Bound states of a network with six attractive vertices and one lead

The wires are AB, AC, BD, DG, EF, FH, HI, IK, KL, KM of length 1; CG, DE, IJ, JM of length 2. A half-infinite lead starts at C. A continuous ψ has the energy ∫ψ′² + Σαψ(vertex)², with α = −1 at D and G; α = −1/2 at B, J, K and M; α = 0 at C and L; α = 1 at E, F, H and I; α = 2 at A. Count the levels λ = −κ² below the continuum, and bound them.

Bounds on λ and κ are rounded outwards (lower ones down, upper ones up), and for the supersolution κ coth κℓ is rounded down and κ/sinh κℓ up. Percentages and factors come from the printed bounds, and are rounded up.

For given vertex values, named after the vertices, the least energy is approached with ψ linear on the wires and nearly constant on the leads:

4A² + 3B²/2 + 3C²/2 + 3D²/2 + 5E²/2 + 3F² + G²/2 + 3H² + 7I²/2 + J²/2 + 5K²/2 + L² + M² − 2AB − 2AC − 2BD − CG − DE − 2DG − 2EF − 2FH − 2HI − IJ − 2IK − JM − 2KL − 2KM
= (L − K)² + 4(A − B/4 − C/4)² + (5/4)(B − C/5 − 4D/5)² + (6/5)(C − D/6 − 5G/12)² + (7/24)(G − 26D/7)² − (47/14)(D + 7E/47)² + (121/47)(E − 47F/121)² + (316/121)(F − 121H/316)² + (827/316)(H − 316I/827)² + (5157/1654)(I − 827J/5157 − 1654K/5157)² + (2165/5157)(J − 827K/2165 − 5157M/4330)² + (4841/4330)(K − 5157M/4841)² − (16735/19364)M².

With two negative squares, there are exactly two negative levels.

Cutting every wire at its midpoint lowers all levels, and forcing ψ = 0 at a vertex's neighbours raises the lowest. Either way, each attractive vertex is left at the centre of a star, whose κ solves one equation.

vertex | cut star | pinned star
B | κ[2 tanh(κ/2)] = 1/2, κ ≤ 0.723 | unbound: Σ1/ℓ = 2 ≥ 1/2
D | κ[2 tanh(κ/2) + tanh(κ)] = 1, κ ≤ 0.745 | unbound: Σ1/ℓ = 5/2 ≥ 1
G | κ[tanh(κ/2) + tanh(κ)] = 1, κ ≤ 0.888 | unbound: Σ1/ℓ = 3/2 ≥ 1
J | κ[2 tanh(κ)] = 1/2, κ ≤ 0.522 | unbound: Σ1/ℓ = 1 ≥ 1/2
K | κ[3 tanh(κ/2)] = 1/2, κ ≤ 0.586 | unbound: Σ1/ℓ = 3 ≥ 1/2
M | κ[tanh(κ/2) + tanh(κ)] = 1/2, κ ≤ 0.602 | unbound: Σ1/ℓ = 3/2 ≥ 1/2

So λ₁ ≥ −0.789. No pinned star binds, though the network does.

For given vertex values, the least energy plus κ²∫ψ² is a quadratic form. Its matrix Q has the diagonal α + κ×(leads) + Σκ coth κℓ and the off-diagonals −κ/sinh κℓ. At κ = 0.59, (κ coth κℓ, κ/sinh κℓ) is (1.113, 0.945) for ℓ = 1; (0.713, 0.401) for ℓ = 2. Rounded down and applied to (17, 52, 24, 77, 13, 5, 100, 3, 2, 3, 3, 3, 4), Q gives

A: 4.226×17 − 0.945×(52 + 24) = 0.022
B: 1.726×52 − 0.945×(17 + 77) = 0.922
C: 2.416×24 − 0.945×17 − 0.401×100 = 1.819
D: 1.939×77 − 0.945×(52 + 100) − 0.401×13 = 0.45
E: 2.826×13 − 0.401×77 − 0.945×5 = 1.136
F: 3.226×5 − 0.945×(13 + 3) = 1.01
G: 0.826×100 − 0.401×24 − 0.945×77 = 0.211
H: 3.226×3 − 0.945×(5 + 2) = 3.063
I: 3.939×2 − 0.945×(3 + 3) − 0.401×3 = 1.005
J: 0.926×3 − 0.401×(2 + 4) = 0.372
K: 2.839×3 − 0.945×(2 + 3 + 4) = 0.012
L: 1.113×3 − 0.945×3 = 0.504
M: 1.326×4 − 0.401×3 − 0.945×3 = 1.266

Such a positive vector with no negative row (a supersolution) makes Q positive semidefinite, so λ₁ ≥ −0.3481. In general Q has one negative pivot for each level below −κ². Take the pivots from A to M.

At κ = 0.583 they are 4.22, 1.51, 2.16, 1.33, 2.70, 2.89, 0.00075, 1.39, 3.29, 0.868, 2.55, 0.760, 0.559, and at 0.582 the negative one is G's −0.0021, so −0.3399 ≤ λ₁ ≤ −0.3387.
At κ = 0.381 they are 4.10, 1.36, 1.75, 0.974, 2.43, 2.70, −0.651, 2.75, 3.34, 0.625, 2.33, 0.639, 0.00010, and at 0.38 the negative ones are G's −0.65 and M's −0.0030, so −0.14517 ≤ λ₂ ≤ −0.14440.

Against those upper bounds, κ² of the deepest cut stars overstates the binding energies by at most a factor of 2.4 and a factor of 3.9, and the supersolution, with κ set just above the numerical ground state's, overstates the first by at most 2.8%.